A lower bound worked in full for H₂Br⁺ with Br–H at 2.9 Å, (4e, 4o)

The model geometry is C2v, with these bond lengths in Å: each Br–H 1.45. Angle: H1–Br–H2 93°. From there Br–H1 and Br–H2 are set to 2.9 Å, the pieces moving rigidly. H is the Coulomb Hamiltonian of 4 electrons in the 4 natural orbitals of a ¹A₁ CASSCF/cc-pVDZ solution, with 16 inner orbitals (8 a₁, 1 a₂, 4 b₁, 3 b₂) kept full.

Orbitals (C2v labels; main atomic weights):
1 (b₂), 2 (a₁): σ(Br–H); Br 4p 62%, H 1s 38%
3 (a₁): σ*(Br–H); H 1s 60%, Br 4p 38%
4 (b₂): σ*(Br–H); H 1s 61%, Br 4p 37%

With E_pq = Σ_σ a†_pσ a_qσ, and leaving out the constant energy of the nuclei and inner orbitals, H = Σ h_pq E_pq + ½ Σ (pq|rs)(E_pq E_rs − δ_qr E_ps). The integrals below, rounded to whole millihartrees (mEh), define this finite model, whose lower bounds say nothing about the continuum. Those not related to them by permutation symmetry are zero.
h₁₁ = −1503, h₂₂ = −1501, h₃₃ = −1361, h₄₄ = −1354, h₁₄ = −233, h₂₃ = −232
(11|11) = 322, (22|22) = 321, (33|33) = 313, (44|44) = 314, (11|22) = 302, (11|33) = 295, (11|44) = 308, (22|33) = 308, (22|44) = 294, (33|44) = 302
(12|12) = 54, (13|13) = 62, (14|14) = 121, (23|23) = 121, (24|24) = 63, (34|34) = 98
(11|14) = 52, (11|23) = 36, (12|13) = −40, (12|24) = −41, (12|34) = 70, (13|24) = 62, (13|34) = −65, (14|22) = 36, (14|23) = 107, (14|33) = −1, (14|44) = 11, (22|23) = 52, (23|33) = 12, (23|44) = −2, (24|34) = −66

Enclose its lowest singlet energy E by a trial state and a certificate short enough to check.

Energy bounds are rounded outwards (lower ones down, upper ones up), and floors on eigenvalues and the certificate's constant are rounded down. Gaps come from the printed energies.

The determinant Φ with occupations |2200⟩ has E₀ = 2h₁₁ + 2h₂₂ + (11|11) + (22|22) + 4(11|22) − 2(12|12) = −4265. These orthogonal functions have its spin:
E₃₂²Φ/2, with coupling to Φ (23|23) = 121, lies −2h₂₂ + 2h₃₃ − (22|22) + (33|33) − 4(11|22) + 4(11|33) + 2(12|12) − 2(13|13) = 228 above it
E₄₁²Φ/2, with coupling to Φ (14|14) = 121, lies −2h₁₁ + 2h₄₄ − (11|11) + (44|44) − 4(11|22) + 4(22|44) + 2(12|12) − 2(24|24) = 240 above it
E₃₁E₄₂Φ, with squared norm 4 and coupling to Φ 4(13|24) − 2(14|23) = 34
E₃₁²E₄₂²Φ/4, with coupling to Φ 0
E₃₁²Φ/2, with coupling to Φ (13|13) = 62
On Φ and these, H − E₀ has the lower triangle [0; 121, 228; 121, 0, 240; 34, −354, −354, 1132; 0, 121, 121, 34, 474; 62, 54, 98, 108, 63, 165]. The coefficients 1, −0.69, −0.69, −0.31, 0.26, 0.18 give E ≤ −4265 − 402.8372/2.4366 ≤ −4430.32. Full CI, which is numerically exact, gives E ≤ −4462.423, so the correlation energy E₀ − E is 197.423 mEh.

On 4 electrons, H is a sum over pairs of K = (h + h′)/3 + v, where h and h′ act on the pair's two electrons and v is their repulsion. A singlet has on average 3 singlet and 3 triplet pairs. Each costs at least K's lowest eigenvalue for its spin (the D condition). The normalized pair 11 has 2×(−1503)/3 + 322 = −680.0, and 12 has (−1503 − 1501)/3 + 302 ± 54. Here are K's blocks, as rounded lower triangles, each with a floor on its eigenvalues that was proved by exact elimination.
Singlet 11, 14, 22, 23, 33, 44: [−680.0; −36.3, −523.3; 54.0, −58.0, −679.7; −56.6, 132.0, −35.8, −525.0; 62.0, −91.9, 121.0, −92.4, −594.3; 121.0, −94.3, 63.0, −93.3, 98.0, −588.7] ≥ −777.0
Singlet 12, 13, 24, 34: [−645.3; −81.3, −597.7; −82.7, 177.0, −594.7; 169.0, −143.7, −145.3, −505.0] ≥ −773.3
Triplet 12, 13, 24, 34: [−753.3; −1.3, −721.7; 0.7, −37.0, −720.7; −45.0, 13.7, −13.3, −701.0] ≥ −780.0
Triplet 14, 23: [−765.3; 8.0, −767.0] ≥ −774.3
So E ≥ −3×777.0 − 3×780.0 = −4671.0, a gap of 106% of the correlation energy.

Holes give the Q condition. The full shell has the Fock elements F₁₁ = −1503 + 322 + 2×302 − 54 + 2×295 − 62 + 2×308 − 121 = 392, F₂₂ = −1501 + 321 + 2×302 − 54 + 2×308 − 121 + 2×294 − 63 = 390, F₃₃ = −1361 + 313 + 2×295 − 62 + 2×308 − 121 + 2×302 − 98 = 481, F₄₄ = −1354 + 314 + 2×308 − 121 + 2×294 − 63 + 2×302 − 98 = 486, F₁₄ = 6 and F₂₃ = 6, and the energy tr(h + F) = −3970. Its 4 holes have −F for h and the same repulsion, and form 3 singlet and 3 triplet pairs.
Singlet 11, 14, 22, 23, 33, 44: [60.7; 70.7, 136.3; 54.0, −58.0, 61.0; −56.6, 132.0, 70.7, 138.7; 62.0, −91.9, 121.0, 14.1, −7.7; 121.0, 12.7, 63.0, −93.3, 98.0, −10.0] ≥ −173.3
Singlet 12, 13, 24, 34: [95.3; −6.0, 66.0; −7.0, 177.0, 65.0; 169.0, −68.0, −70.0, 77.7] ≥ −111.6
Triplet 12, 13, 24, 34: [−12.7; 74.0, −58.0; −75.0, −37.0, −61.0; −45.0, −62.0, 62.0, −118.3] ≥ −172.8
Triplet 14, 23: [−105.7; 8.0, −103.3] ≥ −112.6
So E ≥ −3970 − 3×173.3 − 3×172.8 = −5008.3, a gap of 277%.

Subtracting squares first does better. Let γ_pq = ⟨E_pq⟩ and Γ_pq,rs = Σ_στ ⟨a†_pσ a†_qτ a_sτ a_rσ⟩ = Γ_qp,sr = Γ_rs,pq in a real state, so that ⟨H⟩ = Σ h_pq γ_pq + ½ Σ (pr|qs) Γ_pq,rs. ‖B‖² is ⟨B†B⟩ summed over any spin components, and P†_pq = a†_p↑a†_q↓ + a†_q↑a†_p↓ (one term if p = q).
s₁ = ‖E₁₄ + E₂₃ + 0.72E₄₁ + 0.71E₃₂‖² = 0.5184γ₁₁ + 0.5041γ₂₂ + γ₃₃ + γ₄₄ + 1.5184Γ₁₄,₄₁ + 1.5041Γ₂₃,₃₂ + 1.44Γ₁₁,₄₄ + 2.86Γ₁₂,₄₃ + 3.0224Γ₁₃,₄₂ + 1.42Γ₂₂,₃₃
s₂ = ‖E₄₃ + 0.97E₁₂ + 0.94E₂₁ + 0.91E₃₄‖² = 0.8836γ₁₁ + 0.9409γ₂₂ + γ₃₃ + 0.8281γ₄₄ + 1.8245Γ₁₂,₂₁ + 1.8281Γ₃₄,₄₃ + 1.8236Γ₁₁,₂₂ + 3.6508Γ₁₃,₂₄ + 3.6454Γ₁₄,₂₃ + 1.82Γ₃₃,₄₄
s₃ = ‖P†₂₃ + 0.75P†₂₂ − 0.69P†₁₁‖² = 3.0386 − 0.4761γ₁₁ − 1.5625γ₂₂ − γ₃₃ − 1.5γ₂₃ + 0.23805Γ₁₁,₁₁ + 0.28125Γ₂₂,₂₂ + Γ₂₃,₂₃ + Γ₂₃,₃₂ − 0.5175Γ₁₁,₂₂ − 1.38Γ₁₁,₂₃ + 1.5Γ₂₂,₂₃
s₄ = ‖P†₂₂ − P†₁₄ − 0.68P†₁₁ + 0.46P†₃₃‖² = 3.674 − 1.4624γ₁₁ − γ₂₂ − 0.2116γ₃₃ − γ₄₄ − 1.36γ₁₄ + 0.2312Γ₁₁,₁₁ + Γ₁₄,₁₄ + Γ₁₄,₄₁ + 0.5Γ₂₂,₂₂ + 0.1058Γ₃₃,₃₃ + 1.36Γ₁₁,₁₄ − 0.68Γ₁₁,₂₂ − 0.3128Γ₁₁,₃₃ − 2Γ₁₄,₂₂ − 0.92Γ₁₄,₃₃ + 0.46Γ₂₂,₃₃
s₅ = ‖P†₁₁ + 0.98P†₂₂ + 0.59P†₃₃ + 0.57P†₄₄‖² = 2.6334 − γ₁₁ − 0.9604γ₂₂ − 0.3481γ₃₃ − 0.3249γ₄₄ + 0.5Γ₁₁,₁₁ + 0.4802Γ₂₂,₂₂ + 0.17405Γ₃₃,₃₃ + 0.16245Γ₄₄,₄₄ + 0.98Γ₁₁,₂₂ + 0.59Γ₁₁,₃₃ + 0.57Γ₁₁,₄₄ + 0.5782Γ₂₂,₃₃ + 0.5586Γ₂₂,₄₄ + 0.3363Γ₃₃,₄₄
s₆ = ‖P†₁₂ + 0.51P†₃₄ − 0.45P†₁₃ − 0.44P†₂₄‖² = 3.3124 − 1.2025γ₁₁ − 1.1936γ₂₂ − 0.4626γ₃₃ − 0.4537γ₄₄ + 1.339γ₁₄ + 1.3488γ₂₃ + Γ₁₂,₁₂ + Γ₁₂,₂₁ + 0.2025Γ₁₃,₁₃ + 0.2025Γ₁₃,₃₁ + 0.1936Γ₂₄,₂₄ + 0.1936Γ₂₄,₄₂ + 0.2601Γ₃₄,₃₄ + 0.2601Γ₃₄,₄₃ − 0.9Γ₁₂,₁₃ − 0.88Γ₁₂,₂₄ − 0.9Γ₁₂,₃₁ + 1.02Γ₁₂,₃₄ − 0.88Γ₁₂,₄₂ + 1.02Γ₁₂,₄₃ + 0.396Γ₁₃,₂₄ − 0.459Γ₁₃,₃₄ + 0.396Γ₁₃,₄₂ − 0.459Γ₁₃,₄₃ − 0.4488Γ₂₄,₃₄ − 0.4488Γ₂₄,₄₃
s₇ = ‖E₁₄ − 0.59E₃₃ + 0.55E₄₁ + 0.33E₃₂‖² = 0.3025γ₁₁ + 0.1089γ₂₂ + 0.3481γ₃₃ + γ₄₄ − 0.3894γ₂₃ + 1.3025Γ₁₄,₄₁ + 0.1089Γ₂₃,₃₂ + 0.3481Γ₃₃,₃₃ + 1.1Γ₁₁,₄₄ + 0.66Γ₁₂,₄₃ + 0.363Γ₁₃,₄₂ − 1.829Γ₁₃,₄₃ − 0.3894Γ₂₃,₃₃
s₈ = ‖E₂₃ − 0.58E₄₄ + 0.54E₃₂ + 0.31E₄₁‖² = 0.0961γ₁₁ + 0.2916γ₂₂ + γ₃₃ + 0.3364γ₄₄ − 0.3596γ₁₄ + 0.0961Γ₁₄,₄₁ + 1.2916Γ₂₃,₃₂ + 0.3364Γ₄₄,₄₄ + 0.62Γ₁₂,₄₃ + 0.3348Γ₁₃,₄₂ − 0.3596Γ₁₄,₄₄ + 1.08Γ₂₂,₃₃ − 1.7864Γ₂₄,₃₄
s₉ = ‖P†₁₃ + 0.83P†₂₄ + 0.63P†₁₂ + 0.36P†₃₄‖² = 4.4308 − 1.3969γ₁₁ − 1.0858γ₂₂ − 1.1296γ₃₃ − 0.8185γ₄₄ − 1.7658γ₁₄ − 1.8576γ₂₃ + 0.3969Γ₁₂,₁₂ + 0.3969Γ₁₂,₂₁ + Γ₁₃,₁₃ + Γ₁₃,₃₁ + 0.6889Γ₂₄,₂₄ + 0.6889Γ₂₄,₄₂ + 0.1296Γ₃₄,₃₄ + 0.1296Γ₃₄,₄₃ + 1.26Γ₁₂,₁₃ + 1.0458Γ₁₂,₂₄ + 1.26Γ₁₂,₃₁ + 0.4536Γ₁₂,₃₄ + 1.0458Γ₁₂,₄₂ + 0.4536Γ₁₂,₄₃ + 1.66Γ₁₃,₂₄ + 0.72Γ₁₃,₃₄ + 1.66Γ₁₃,₄₂ + 0.72Γ₁₃,₄₃ + 0.5976Γ₂₄,₃₄ + 0.5976Γ₂₄,₄₃

In ⟨H⟩ − 25.1s₁ − 3s₂ − 10.1s₃ − 8s₄ − 39.1s₅ − 20.8s₆ − 14s₇ − 13s₈ − 8s₉, these coefficients change:
constant: −3.0386×10.1 − 3.674×8 − 2.6334×39.1 − 3.3124×20.8 − 4.4308×8 ≥ −267.4
γ₁₁: −1503 − 0.5184×25.1 − 0.8836×3 + 0.4761×10.1 + 1.4624×8 + 39.1 + 1.2025×20.8 − 0.3025×14 − 0.0961×13 + 1.3969×8 ≈ −1432.35
γ₂₂: −1501 − 0.5041×25.1 − 0.9409×3 + 1.5625×10.1 + 8 + 0.9604×39.1 + 1.1936×20.8 − 0.1089×14 − 0.2916×13 + 1.0858×8 ≈ −1426.94
γ₃₃: −1361 − 25.1 − 3 + 10.1 + 0.2116×8 + 0.3481×39.1 + 0.4626×20.8 − 0.3481×14 − 13 + 1.1296×8 ≈ −1362.91
γ₄₄: −1354 − 25.1 − 0.8281×3 + 8 + 0.3249×39.1 + 0.4537×20.8 − 14 − 0.3364×13 + 0.8185×8 ≈ −1363.27
γ₁₄: −466 + 1.36×8 − 1.339×20.8 + 0.3596×13 + 1.7658×8 = −464.17
γ₂₃: −464 + 1.5×10.1 − 1.3488×20.8 + 0.3894×14 + 1.8576×8 ≈ −456.59
Γ₁₁,₁₁: 161 − 0.23805×10.1 − 0.2312×8 − 0.5×39.1 ≈ 137.2
Γ₁₂,₁₂: 302 − 20.8 − 0.3969×8 ≈ 278.02
Γ₁₂,₂₁: 54 − 1.8245×3 − 20.8 − 0.3969×8 ≈ 24.55
Γ₁₃,₁₃: 295 − 0.2025×20.8 − 8 ≈ 282.79
Γ₁₃,₃₁: 62 − 0.2025×20.8 − 8 ≈ 49.79
Γ₁₄,₁₄: 308 − 8 = 300
Γ₁₄,₄₁: 121 − 1.5184×25.1 − 8 − 1.3025×14 − 0.0961×13 ≈ 55.4
Γ₂₂,₂₂: 160.5 − 0.28125×10.1 − 0.5×8 − 0.4802×39.1 ≈ 134.88
Γ₂₃,₂₃: 308 − 10.1 = 297.9
Γ₂₃,₃₂: 121 − 1.5041×25.1 − 10.1 − 0.1089×14 − 1.2916×13 ≈ 54.83
Γ₂₄,₂₄: 294 − 0.1936×20.8 − 0.6889×8 ≈ 284.46
Γ₂₄,₄₂: 63 − 0.1936×20.8 − 0.6889×8 ≈ 53.46
Γ₃₃,₃₃: 156.5 − 0.1058×8 − 0.17405×39.1 − 0.3481×14 ≈ 143.97
Γ₃₄,₃₄: 302 − 0.2601×20.8 − 0.1296×8 ≈ 295.55
Γ₃₄,₄₃: 98 − 1.8281×3 − 0.2601×20.8 − 0.1296×8 ≈ 86.07
Γ₄₄,₄₄: 157 − 0.16245×39.1 − 0.3364×13 ≈ 146.28
Γ₁₁,₁₄: 104 − 1.36×8 = 93.12
Γ₁₁,₂₂: 54 − 1.8236×3 + 0.5175×10.1 + 0.68×8 − 0.98×39.1 ≈ 20.88
Γ₁₁,₂₃: −80 + 1.38×10.1 ≈ −66.06
Γ₁₁,₃₃: 62 + 0.3128×8 − 0.59×39.1 ≈ 41.43
Γ₁₁,₄₄: 121 − 1.44×25.1 − 0.57×39.1 − 1.1×14 ≈ 47.17
Γ₁₂,₁₃: 72 + 0.9×20.8 − 1.26×8 = 80.64
Γ₁₂,₂₄: −82 + 0.88×20.8 − 1.0458×8 ≈ −72.06
Γ₁₂,₃₁: −80 + 0.9×20.8 − 1.26×8 = −71.36
Γ₁₂,₃₄: 124 − 1.02×20.8 − 0.4536×8 ≈ 99.16
Γ₁₂,₄₂: 72 + 0.88×20.8 − 1.0458×8 ≈ 81.94
Γ₁₂,₄₃: 214 − 2.86×25.1 − 1.02×20.8 − 0.66×14 − 0.62×13 − 0.4536×8 ≈ 100.07
Γ₁₃,₂₄: 140 − 3.6508×3 − 0.396×20.8 − 1.66×8 ≈ 107.53
Γ₁₃,₃₄: −130 + 0.459×20.8 − 0.72×8 ≈ −126.21
Γ₁₃,₄₂: 214 − 3.0224×25.1 − 0.396×20.8 − 0.363×14 − 0.3348×13 − 1.66×8 ≈ 107.19
Γ₁₃,₄₃: −2 + 0.459×20.8 + 1.829×14 − 0.72×8 ≈ 27.39
Γ₁₄,₂₂: −82 + 2×8 = −66
Γ₁₄,₂₃: 140 − 3.6454×3 ≈ 129.06
Γ₁₄,₃₃: −130 + 0.92×8 = −122.64
Γ₁₄,₄₄: 22 + 0.3596×13 ≈ 26.67
Γ₂₂,₂₃: 104 − 1.5×10.1 = 88.85
Γ₂₂,₃₃: 121 − 1.42×25.1 − 0.46×8 − 0.5782×39.1 − 1.08×13 ≈ 45.03
Γ₂₂,₄₄: 63 − 0.5586×39.1 ≈ 41.16
Γ₂₃,₃₃: 24 + 0.3894×14 ≈ 29.45
Γ₂₄,₃₄: −4 + 0.4488×20.8 + 1.7864×13 − 0.5976×8 ≈ 23.78
Γ₂₄,₄₃: −132 + 0.4488×20.8 − 0.5976×8 ≈ −127.45
Γ₃₃,₄₄: 98 − 1.82×3 − 0.3363×39.1 ≈ 79.39
Sharing each, unrounded, among its equal moments gives new integrals, and a new K.
Singlet 11, 14, 22, 23, 33, 44: [−680.51; −43.56, −576.47; 20.88, −46.67, −681.53; −46.71, 126.53, −44.79, −577.22; 41.43, −86.72, 45.03, −86.79, −620.66; 47.17, −90.54, 41.16, −93.34, 79.39, −616.30] ≥ −706.04
Singlet 12, 13, 24, 34: [−650.52; −71.46, −599.18; −72.42, 107.36, −592.15; 99.61, −126.77, −127.93, −527.10] ≥ −706.05
Triplet 12, 13, 24, 34: [−699.63; −0.10, −698.75; 0.36, 0.17, −699.07; −0.46, 0.56, −0.49, −699.24] ≥ −700.01
Triplet 14, 23: [−687.28; 2.53, −686.88] ≥ −689.63
So E ≥ −267.4 − 3×706.05 − 3×700.01 = −4485.58, a gap of 12%, and with the short trial state −4485.58 ≤ E ≤ −4430.32.

What each square buys, with the weights optimized afresh each time:
square | E ≥ with those up to it | E ≥ with all but it
s₁ | −4569.6 | −4621.1
s₂ | −4517.5 | −4506.6
s₃ | −4514.5 | −4494.2
s₄ | −4510.0 | −4492.6
s₅ | −4505.4 | −4509.0
s₆ | −4500.9 | −4505.4
s₇ | −4498.2 | −4497.0
s₈ | −4493.5 | −4496.4
s₉ | −4483.6 | −4493.5

A semidefinite program over all squares of aa, a†a† and a†a (DQG) certifies −4466.98 (a gap of 2.3%, in 0.02 s). Adding T1 and T2′, the sums of two squares of cubic operators whose three-electron terms cancel, gives −4463.108 (a gap of 0.35%, in 0.04 s).